Finite-size gap criteria for a qutrit chain with a matrix-product ground state

On an infinite chain with the states |0⟩, |1⟩, |2⟩, Ω has amplitudes ⋯A(s₁)A(s₂)⋯, where
A(0) = [[0,2], [0,0]]
A(1) = [[0,2], [−2,0]]
A(2) = [[0,2], [−1,−3]]
In H = Σhᵢ, each h projects 2 adjacent sites on the kernel of their density matrix in Ω. Bound the bulk gap Δ.

All bounds are rounded outwards (lower ones down, upper ones up). The percentage width comes from the printed bounds, as does the percentage after “at least”, which is rounded down.

The entries of A(s₁)A(s₂) give the 2-site states that occur in Ω:
(1,1): −4|01⟩ − 2|02⟩ − 4|11⟩ − 2|12⟩ − 4|21⟩ − 2|22⟩
(1,2): −6|02⟩ − 6|12⟩ − 6|22⟩
(2,1): 6|21⟩ + 3|22⟩
(2,2): −4|10⟩ − 4|11⟩ − 4|12⟩ − 2|20⟩ − 2|21⟩ + 7|22⟩
They span 4 of 9 dimensions. Products of length 2 span all 2×2 matrices and 3 sites have exactly 4 zero-energy states. So on any longer stretch those differ only by their end indices, and Ω is the infinite chain's only one. The range of h is the orthogonal complement, spanned by these orthogonal vectors (squared norms in brackets):
φ₁ = |00⟩ (1)
φ₂ = |01⟩ + |10⟩ − |11⟩ (3); φ₃ = |02⟩ − |12⟩ + 2|20⟩ (6); φ₄ = |01⟩ − 2|02⟩ − 2|10⟩ − |11⟩ + 2|12⟩ + 2|20⟩ (18); φ₅ = |01⟩ + 4|02⟩ − 4|10⟩ − 3|11⟩ − 2|20⟩ + 2|21⟩ − 4|22⟩ (66)

H² is H plus anticommutators, and only those of overlapping terms can be negative. Projectors obey {h₁,h₂} ≥ −c(h₁ + h₂), where c² is the largest eigenvalue x < 1 of h₁h₂. Its distinct blocks with such an x above 0:
On the 26 states connected to |001⟩ h₁ and h₂ have ranks 14 and 14; x = 0.670
So c ≤ 0.819: H² ≥ (1 − 2c)H has coefficient −0.638 and fails.

Finite-size criteria. Let εₘ be the least nonzero level of m consecutive terms. Here ε₅ ≥ 0.1331, so for weights wⱼ the translates of (Σwⱼhⱼ)² sum to at least ε₅(Σwⱼ)²H/5, by Cauchy–Schwarz. That sum counts the products of terms n apart with weight qₙ = Σwⱼwⱼ₊ₙ. Compared with q₁H², it lacks only products of commuting terms, which are ≥ 0, and h² = h bounds its excess.
Knabe's flat weights: w = (1, 1, 1, 1, 1), q = (5, 4, 3, 2, 1), so 4H² + H ≥ (5²/5)·0.1331H, which is empty unless ε₅ > 1/5.
Gosset and Mozgunov's j(m + 1 − j): w = (5, 8, 9, 8, 5), q = (259, 224, 154, 80, 25), so 224H² + 35H ≥ (35²/5)·0.1331H, which is empty unless ε₅ > 1/7.

The transfer map E(X) = ΣA(s)XA(s)ᵀ is [[0,0,0,12], [0,0,−6,−6], [0,−6,0,−6], [5,3,3,9]] on X₁₁,X₁₂,X₂₁,X₂₂. From (x − 6)(x − 12)(x² + 9x + 30) = 0 its top eigenvalue is λ = 12, with left eigenvector L = [[5,2], [2,12]] and right R = [[3,−1], [−1,3]]. The next in modulus is 6, so the correlation length is 1.44.

Upper bound. Superpose, with phases zˣ = e^(ikx), the states in which site x has B in place of A, where B(0) = e₂₂, B(1) = 3e₂₂, B(2) = 2e₂₂ in matrix units eᵢⱼ. A term of H feels only the copies with B under it, and each φ contributes:
φ | N = ⟨φ|BA + zAB⟩ | tr(N†LNR)/‖φ‖²
φ₁ | 2ze₁₂ | 60
φ₂ | 2ze₁₂ + 4e₂₁ | 212 − (32/3) cos k
φ₃ | 4ze₁₂ + 2e₂₁ + (6−6z)e₂₂ | 400 − (1024/3) cos k
φ₄ | (−12−6z)e₂₂ | 360 + 288 cos k
φ₅ | −12ze₁₂ + 12e₂₁ + (12+12z)e₂₂ | 2088/11 + (960/11) cos k
The sum 13440/11 + (256/11) cos k, over λ²tr(LR) = 6768, is the energy per site: 856/4653 at k = 0. Less their component −4/47 along Ω, copies 0,1,2,3 sites apart overlap by 0.886, 422/6627, 0.167, 0.0746, and the Fourier sum of all overlaps is the squared norm per site, 1.605. So Δ ≤ 0.115. The single mode Σₓe^(ikx)(Oₓ − ⟨O⟩)Ω with O = |2⟩⟨1| and k = 0 gives 0.323. Optimizing B on 1, 2, 3, 4, 5 sites (8, 24, 72, 216, 648 parameters, 2 s) gives Δ ≤ 0.1107, 0.1079, 0.1074, 0.1072, 0.1072 at k = 0.

The lower bounds from each length follow, but no length makes a finite-size criterion positive. A semidefinite program also finds a γ for which H² − γH splits into positive m-term pieces and positive distant products, so Δ ≥ γ.
m | largest matrix | εₘ ≥ | unknowns in the program | γ | seconds
2 | 26 | 0.1817 | 11 | fails (≈ −0.18) | 0.01
3 | 80 | 0.1532 | 254 | 0.0813 | 0.09
4 | 242 | 0.1491 | 2927 | 0.1025 | 8
5 | 728 | 0.1331 | – | not run | 0.4

So 0.1025 ≤ Δ ≤ 0.1072, a width of 4.4% of the upper bound. The level ε₅ exceeds Δ by at least 24%.

Multiplying A(0) by t and rebuilding h gives these brackets, from γ on 3 terms and B on 4 sites:
t | correlation length | Δ
1/3 | 1.71 | 0.0117 to 0.0156
1/2 | 1.66 | 0.0260 to 0.0334
1 | 1.44 | 0.0813 to 0.108
2 | 1.26 | 0.0985 to 0.161
3 | 1.20 | 0.0171 to 0.0821